Bazley against Temple for masses 2, 1 and 200 and charges −1/2, −1 and 20

In the 3D continuum (ħ = 1), three particles with masses 2, 1 and 200 and charges −1/2, −1 and 20 have
H = p₁²/4 + p₂²/2 + p₃²/400 + 1/(2r₁₂) − 10/r₁₃ − 20/r₂₃.
E is the bottom of the spectrum at zero total momentum.

Final and intermediate bounds are rounded outwards (lower ones down, upper ones up), with the masses around a fixed centre rounded up. Gaps come from the printed bounds.

1. Bazley's projection. Dropping p₃²/400 leaves the masses 2 and 1 around a fixed centre. Without 1/(2r₁₂) the ground state is exp(−20r₁₃ − 20r₂₃), at −100 − 200 = −300, and the next level is 75 higher. That alone gives E ≥ −300. The bare ground state has ⟨r₁₂⟩ = 35/(16·20) = 7/64, so by Cauchy–Schwarz 1/(2r₁₂) is at least (1/2)/(7/64) times its projector. That lifts this one state and leaves the next level where it is.
E ≥ −300 + min((1/2)/(7/64), 75) = −2068/7 ≥ −295.429. It also shows that H's second level is at least −225.

2. Unscreened exponents. For ψ = exp(−19.8r₁₃ − 19.9r₂₃),
Hψ/ψ = −297.985125 − 0.001/r₁₃ − 0.0005/r₂₃ + 1/(2r₁₂) − 1.9701·cos θ, with θ the angle at 3.
1/r₁₃ has mean and standard deviation 19.8, and 1/r₂₃ has 19.9; cos θ has mean 0 and variance 1/3. These are independent. Particle 2's cloud has the potential 1/r − (19.9 + 1/r)e^(−39.8r), and ⟨1/r₁₂²⟩ = ∫k dk/((1 + k²/1568.16)(1 + k²/1584.04))².
⟨1/r₁₂⟩ = 19.8·19.9·(19.8² + 3·19.8·19.9 + 19.9²)/39.7³ ≈ 12.40616
⟨1/r₁₂²⟩ = 2·394.02²·788.05/3.97² − 8·394.02⁴·ln(19.9/19.8)/3.97³ ≈ 262.6780, so Var(1/r₁₂) ≈ 108.77
⟨1/(r₁₂r₁₃)⟩ = 19.8²·19.9·59.6/39.7² ≈ 295.0181, so their covariance is about 49.376
⟨1/(r₁₂r₂₃)⟩ = 19.9²·19.8·59.5/39.7² ≈ 296.0106, so their covariance is about 49.128
⟨cos θ/r₁₂⟩ = 394.02²/39.7³ ≈ 2.4812
H's mean is −297.985125 − 0.001·19.8 − 0.0005·19.9 + (1/2)·12.40616, between −291.812 and −291.811, so E ≤ −291.811. Its variance, about (0.001·19.8)² + (0.0005·19.9)² + 1.9701²/3 + (1/4)·108.77 − 0.001·49.376 − 0.0005·49.128 − 1.9701·2.4812, is at most 23.53.
Temple's inequality, mean − variance/(second level − mean), gives E ≥ −291.812 − 23.53/(291.811 − 225) ≥ −292.165.

3. Screened exponents. For ψ = exp(−19.5r₁₃ − 19.7r₂₃),
Hψ/ψ = −291.02835 − 0.1525/r₁₃ − 0.2015/r₂₃ + 1/(2r₁₂) − 1.92075·cos θ.
1/r₁₃ has mean and standard deviation 19.5, and 1/r₂₃ has 19.7.
⟨1/r₁₂⟩ = 19.5·19.7·(19.5² + 3·19.5·19.7 + 19.7²)/39.2³ ≈ 12.249617
⟨1/r₁₂²⟩ = 2·384.15²·768.34/7.84² − 8·384.15⁴·ln(19.7/19.5)/7.84³ ≈ 256.09200, so Var(1/r₁₂) ≈ 106.04
⟨1/(r₁₂r₁₃)⟩ = 19.5²·19.7·58.9/39.2² ≈ 287.13003, so their covariance is about 48.262
⟨1/(r₁₂r₂₃)⟩ = 19.7²·19.5·58.7/39.2² ≈ 289.08997, so their covariance is about 47.773
⟨cos θ/r₁₂⟩ = 384.15²/39.2³ ≈ 2.4499
H's mean is −291.02835 − 0.1525·19.5 − 0.2015·19.7 + (1/2)·12.249617, between −291.847 and −291.846, so E ≤ −291.846. Its variance, about (0.1525·19.5)² + (0.2015·19.7)² + 1.92075²/3 + (1/4)·106.04 − 0.1525·48.262 − 0.2015·47.773 − 1.92075·2.4499, is at most 30.65.
Temple's inequality gives E ≥ −291.847 − 30.65/(291.846 − 225) ≥ −292.306.

4. Retuned exponents, aimed at Temple's bound. For ψ = exp(−19.7r₁₃ − 19.8r₂₃),
Hψ/ψ = −294.992825 − 0.0515/r₁₃ − 0.101/r₂₃ + 1/(2r₁₂) − 1.9503·cos θ.
1/r₁₃ has mean and standard deviation 19.7, and 1/r₂₃ has 19.8.
⟨1/r₁₂⟩ = 19.7·19.8·(19.7² + 3·19.7·19.8 + 19.8²)/39.5³ ≈ 12.343655
⟨1/r₁₂²⟩ = 2·390.06²·780.13/3.95² − 8·390.06⁴·ln(19.8/19.7)/3.95³ ≈ 260.03800, so Var(1/r₁₂) ≈ 107.672
⟨1/(r₁₂r₁₃)⟩ = 19.7²·19.8·59.3/39.5² ≈ 292.05063, so their covariance is about 48.8806
⟨1/(r₁₂r₂₃)⟩ = 19.8²·19.7·59.2/39.5² ≈ 293.03812, so their covariance is about 48.6338
⟨cos θ/r₁₂⟩ = 390.06²/39.5³ ≈ 2.46872
H's mean is −294.992825 − 0.0515·19.7 − 0.101·19.8 + (1/2)·12.343655, between −291.836 and −291.835, so E ≤ −291.835. Its variance, about (0.0515·19.7)² + (0.101·19.8)² + 1.9503²/3 + (1/4)·107.672 − 0.0515·48.8806 − 0.101·48.6338 − 1.9503·2.46872, is at most 20.98.
Temple's inequality gives E ≥ −291.836 − 20.98/(291.835 − 225) ≥ −292.150.

Result: −292.150 ≤ E ≤ −291.846. Relative to the trial state's total binding, 291.846, the gaps are 2.8% (no repulsion), 1.2% (Bazley), 0.11% (Temple, unscreened exponents), 0.16% (Temple, screened exponents) and 0.10% (Temple, retuned exponents). A large basis gives −291.863 (uncertified), 0.287 above the lower bound and 0.017 below the upper. By Eckart's inequality, the ground state's weight in exp(−19.5r₁₃ − 19.7r₂₃) is at least (291.846 − 225)/(292.150 − 225) ≥ 0.9954.

Second case. Three particles with masses 2, 1 and 200 and charges −3/4, −1 and 20 have
H = p₁²/4 + p₂²/2 + p₃²/400 + 3/(4r₁₂) − 15/r₁₃ − 20/r₂₃.

1. Bazley's projection. Since p₃² = (p₁ + p₂)² = p₁²/2 − p₂² + 2((1/2)p₁ + p₂)², the kinetic energy is at least that of masses 2.00 and 1.01 around a fixed centre. Without 3/(4r₁₂) the ground state is exp(−30r₁₃ − 20.2r₂₃), at −225 − 202 = −427, and the next level is 303/2 higher. That alone gives E ≥ −427. The bare ground state has ⟨r₁₂⟩ = 3/60 + 3/40.4 − (3·30² + 7·30·20.2 + 3·20.2²)/(2·50.2³) ≤ 0.09199, so by Cauchy–Schwarz 3/(4r₁₂) is at least (3/4)/0.09199 times its projector.
E ≥ −427 + min((3/4)/0.09199, 303/2) ≥ −418.85. It also shows that H's second level is at least −275.5.

2. Unscreened exponents. For ψ = exp(−29.7r₁₃ − 19.9r₂₃),
Hψ/ψ = −421.72275 − 0.0015/r₁₃ − 0.0005/r₂₃ + 3/(4r₁₂) − 2.95515·cos θ, with θ the angle at 3.
1/r₁₃ has mean and standard deviation 29.7, and 1/r₂₃ has 19.9; cos θ has mean 0 and variance 1/3. These are independent. Particle 2's cloud has the potential 1/r − (19.9 + 1/r)e^(−39.8r), and ⟨1/r₁₂²⟩ = ∫k dk/((1 + k²/3528.36)(1 + k²/1584.04))².
⟨1/r₁₂⟩ = 29.7·19.9·(29.7² + 3·29.7·19.9 + 19.9²)/49.6³ ≈ 14.778615
⟨1/r₁₂²⟩ = 2·591.03²·1278.1/486.08² − 8·591.03⁴·ln(29.7/19.9)/486.08³ ≈ 375.66523, so Var(1/r₁₂) ≈ 157.258
⟨1/(r₁₂r₁₃)⟩ = 29.7²·19.9·69.5/49.6² ≈ 495.89237, so their covariance is about 56.9675
⟨1/(r₁₂r₂₃)⟩ = 19.9²·29.7·79.3/49.6² ≈ 379.11628, so their covariance is about 85.0218
⟨cos θ/r₁₂⟩ = 591.03²/49.6³ ≈ 2.86269
H's mean is −421.72275 − 0.0015·29.7 − 0.0005·19.9 + (3/4)·14.778615, between −410.70 and −410.69, so E ≤ −410.69. Its variance, about (0.0015·29.7)² + (0.0005·19.9)² + 2.95515²/3 + (9/16)·157.258 − 0.00225·56.9675 − 0.00075·85.0218 − 4.432725·2.86269, is at most 78.49.
Temple's inequality, mean − variance/(second level − mean), gives E ≥ −410.70 − 78.49/(410.69 − 275.5) ≥ −411.29.

3. Screened exponents. For ψ = exp(−29.4r₁₃ − 19.5r₂₃),
Hψ/ψ = −409.326525 − 0.153/r₁₃ − 0.4025/r₂₃ + 3/(4r₁₂) − 2.8665·cos θ.
1/r₁₃ has mean and standard deviation 29.4, and 1/r₂₃ has 19.5.
⟨1/r₁₂⟩ = 29.4·19.5·(29.4² + 3·29.4·19.5 + 19.5²)/48.9³ ≈ 14.53477
⟨1/r₁₂²⟩ = 2·573.3²·1244.61/484.11² − 8·573.3⁴·ln(29.4/19.5)/484.11³ ≈ 363.5120, so Var(1/r₁₂) ≈ 152.25
⟨1/(r₁₂r₁₃)⟩ = 29.4²·19.5·68.4/48.9² ≈ 482.1339, so their covariance is about 54.812
⟨1/(r₁₂r₂₃)⟩ = 19.5²·29.4·78.3/48.9² ≈ 366.0670, so their covariance is about 82.639
⟨cos θ/r₁₂⟩ = 573.3²/48.9³ ≈ 2.8108
H's mean is −409.326525 − 0.153·29.4 − 0.4025·19.5 + (3/4)·14.53477, between −410.78 and −410.77, so E ≤ −410.77. Its variance, about (0.153·29.4)² + (0.4025·19.5)² + 2.8665²/3 + (9/16)·152.25 − 0.2295·54.812 − 0.60375·82.639 − 4.29975·2.8108, is at most 95.66.
Temple's inequality gives E ≥ −410.78 − 95.66/(410.77 − 275.5) ≥ −411.49.

4. Retuned exponents, aimed at Temple's bound. For ψ = exp(−29.6r₁₃ − 19.8r₂₃),
Hψ/ψ = −418.2305 − 0.052/r₁₃ − 0.101/r₂₃ + 3/(4r₁₂) − 2.9304·cos θ.
1/r₁₃ has mean and standard deviation 29.6, and 1/r₂₃ has 19.8.
⟨1/r₁₂⟩ = 29.6·19.8·(29.6² + 3·29.6·19.8 + 19.8²)/49.4³ ≈ 14.713233
⟨1/r₁₂²⟩ = 2·586.08²·1268.2/484.12² − 8·586.08⁴·ln(29.6/19.8)/484.12³ ≈ 372.37213, so Var(1/r₁₂) ≈ 155.89
⟨1/(r₁₂r₁₃)⟩ = 29.6²·19.8·69.2/49.4² ≈ 491.92717, so their covariance is about 56.415
⟨1/(r₁₂r₂₃)⟩ = 19.8²·29.6·79/49.4² ≈ 375.66029, so their covariance is about 84.338
⟨cos θ/r₁₂⟩ = 586.08²/49.4³ ≈ 2.8493
H's mean is −418.2305 − 0.052·29.6 − 0.101·19.8 + (3/4)·14.713233, between −410.74 and −410.73, so E ≤ −410.73. Its variance, about (0.052·29.6)² + (0.101·19.8)² + 2.9304²/3 + (9/16)·155.89 − 0.078·56.415 − 0.1515·84.338 − 4.3956·2.8493, is at most 67.22.
Temple's inequality gives E ≥ −410.74 − 67.22/(410.73 − 275.5) ≥ −411.24.

Result: −411.24 ≤ E ≤ −410.77. Relative to the trial state's total binding, 410.77, the gaps are 4.0% (no repulsion), 2.0% (Bazley), 0.13% (Temple, unscreened exponents), 0.18% (Temple, screened exponents) and 0.11% (Temple, retuned exponents). A large basis gives −410.80 (uncertified). By Eckart's inequality, the ground state's weight in exp(−29.4r₁₃ − 19.5r₂₃) is at least (410.77 − 275.5)/(411.24 − 275.5) ≥ 0.9965.